Barta bounds for the 1sσ level of FHe¹⁰⁺ at R = 0.3

An electron in ℝ³ has H = −½Δ − 9/r_A − 2/r_B in atomic units, with A and B fixed 0.3 apart. With ξ = (r_A+r_B)/0.3 and η = (r_B−r_A)/0.3, 1sσ is f(ξ)g(η), where f has no node and g has no node. We enclose its energy E without any integral.

Bounds are rounded outwards (lower ones down, upper ones up). Gaps come from the printed bounds.

The atomic ψ = exp(−9r_A) has Hψ/ψ = −81/2 − 2/r_B, which has no floor. With both cusps, exp(−9r_A − 2r_B) has Hψ/ψ = −85/2 − 18cos θ, where AB subtends θ at the electron, so −121/2 ≤ E ≤ −49/2.

For E = −(200/9)p², 2r_Ar_B(H−E) acts on fg as the sum of
X = −(ξ²−1)∂² − 2ξ∂ + p²(ξ²−1) − 3.3ξ and Y = −(1−η²)∂² + 2η∂ + p²(1−η²) − 2.1η.
X's lowest eigenvalue α and Y's lowest β grow with p and cancel at 1sσ, so α + β ≥ 0 at some p proves E ≥ −(200/9)p². By Barta's inequality they lie within the ranges of Xf/f and Yg/g for positive trial functions.

From below, take p = 1.462, t = (ξ−1)/(ξ+1) in [0,1), and f = (ξ+1)^(0.129) e^(−1.462ξ)h(t). Then Xf/f has the term (2.924×1.129 − 3.3)ξ ≥ 0.001196, and the rest is −0.5062 − 0.0166t − [t(1−t)²h″ + (1 − 7.59t + 0.742t²)h′]/h. Put h = exp(∫v dt) with v = 0.002. That makes the rest
−0.5082 − 0.0015t − 0.0015t² − (4×10⁻⁶)t³,
which runs from −0.5082 at t = 0 to −0.5111 at 1. Adding the ξ term's 0.001196, α ≥ −0.510.
Put g = exp(∫v dη) with v = 1.15 + 0.256η − 0.1η². Then Yg/g = 2.1374 − 2.1η − 2.1374η² − (1−η²)(1.5785 + 0.3888η − 0.1645η² − 0.0512η³ + 0.01η⁴) + 2η(1.15 + 0.256η − 0.1η²)
= 0.5589 − 0.1888η + 0.1175η² + 0.24η³ − 0.1745η⁴ − 0.0512η⁵ + 0.01η⁶,
whose turning and end values are 0.5120 at η = −1, 0.6453 at −0.56, 0.5115 at 0.48, 0.5208 at 0.84 and 0.5120 at 1. So β ≥ 0.511, α + β ≥ 0.001, and E ≥ −(200/9)(1.462)² ≥ −47.50. Here and below, coefficients are shown rounded, but each step and value uses the exact ones.

From above, take p = 1.45, and f = (ξ+1)^(0.13) e^(−1.45ξ). Then Xf/f has the term (2.9×1.13 − 3.3)ξ ≤ −0.023, and the rest is −0.507 − 0.0169t, which runs from −0.5070 at t = 0 to −0.5239 at 1. Adding the ξ term's −0.023, α ≤ −0.530.
Put g = exp(∫v dη) with v = 1.19 + 0.16η − 0.05η². Then Yg/g = 2.1025 − 2.1η − 2.1025η² − (1−η²)(1.5761 + 0.2808η − 0.0934η² − 0.016η³ + 0.0025η⁴) + 2η(1.19 + 0.16η − 0.05η²)
= 0.5264 − 0.0008η − 0.113η² + 0.1968η³ − 0.0959η⁴ − 0.016η⁵ + 0.0025η⁶,
whose turning and end values are 0.1400 at η = −1, 0.5264 at −0.004 and 0.5000 at 1. So β ≤ 0.527, α + β ≤ −0.003, and E ≤ −(200/9)(1.45)² ≤ −46.72.

At p = 1.462, α's floor −0.510 becomes −0.522 without the coefficient 0.002. At p = 1.462, β's floor 0.511 becomes −1.79 without the coefficient 1.15, 0.00 without the coefficient 0.256 and 0.31 without the coefficient −0.1. Without (ξ+1)^(0.129), Xf/f would fall like −0.376ξ and give no bound.

Tuning p and the polynomials in the two exponents, of the listed degrees in t and η, gives these bounds on E. It starts from a fit to the finite-difference results below. The slack is how far the floors lie under α and β at the true p.
degrees | lower | upper | gap/(−E) | slack under α, β | time
0, 0 | −149 | −20 | 273% | 0.02, 3 | 7 ms
0, 1 | −60.6 | −46.3 | 30% | 0.02, 0.5 | 40 ms
1, 2 | −48.5 | −46.9 | 3.4% | 0.0002, 0.08 | 90 ms
1, 3 | −47.43 | −47.12 | 0.66% | 0.0002, 0.01 | 80 ms
2, 4 | −47.234 | −47.190 | 0.093% | 4×10⁻⁶, 0.002 | 90 ms
3, 6 | −47.2111 | −47.2089 | 0.0047% | <10⁻⁶, 6×10⁻⁵ | 0.1 s
4, 8 | −47.210154 | −47.210057 | 0.00021% | <10⁻⁶, 3×10⁻⁶ | 0.1 s

Finite differences, uncertified, give E ≈ −47.2101 and α = −β ≈ −0.5193. At degree 3, the best Yg/g touches its floor at −1.00 (weight 0.04), 0.48 (weight 0.62) and 1.00 (weight 0.34), the weights being the Lagrange multipliers of the search for the highest floor. As a distribution these have ⟨η⟩ = 0.60 and ⟨η²⟩ = 0.52, against the true 0.61 and 0.51.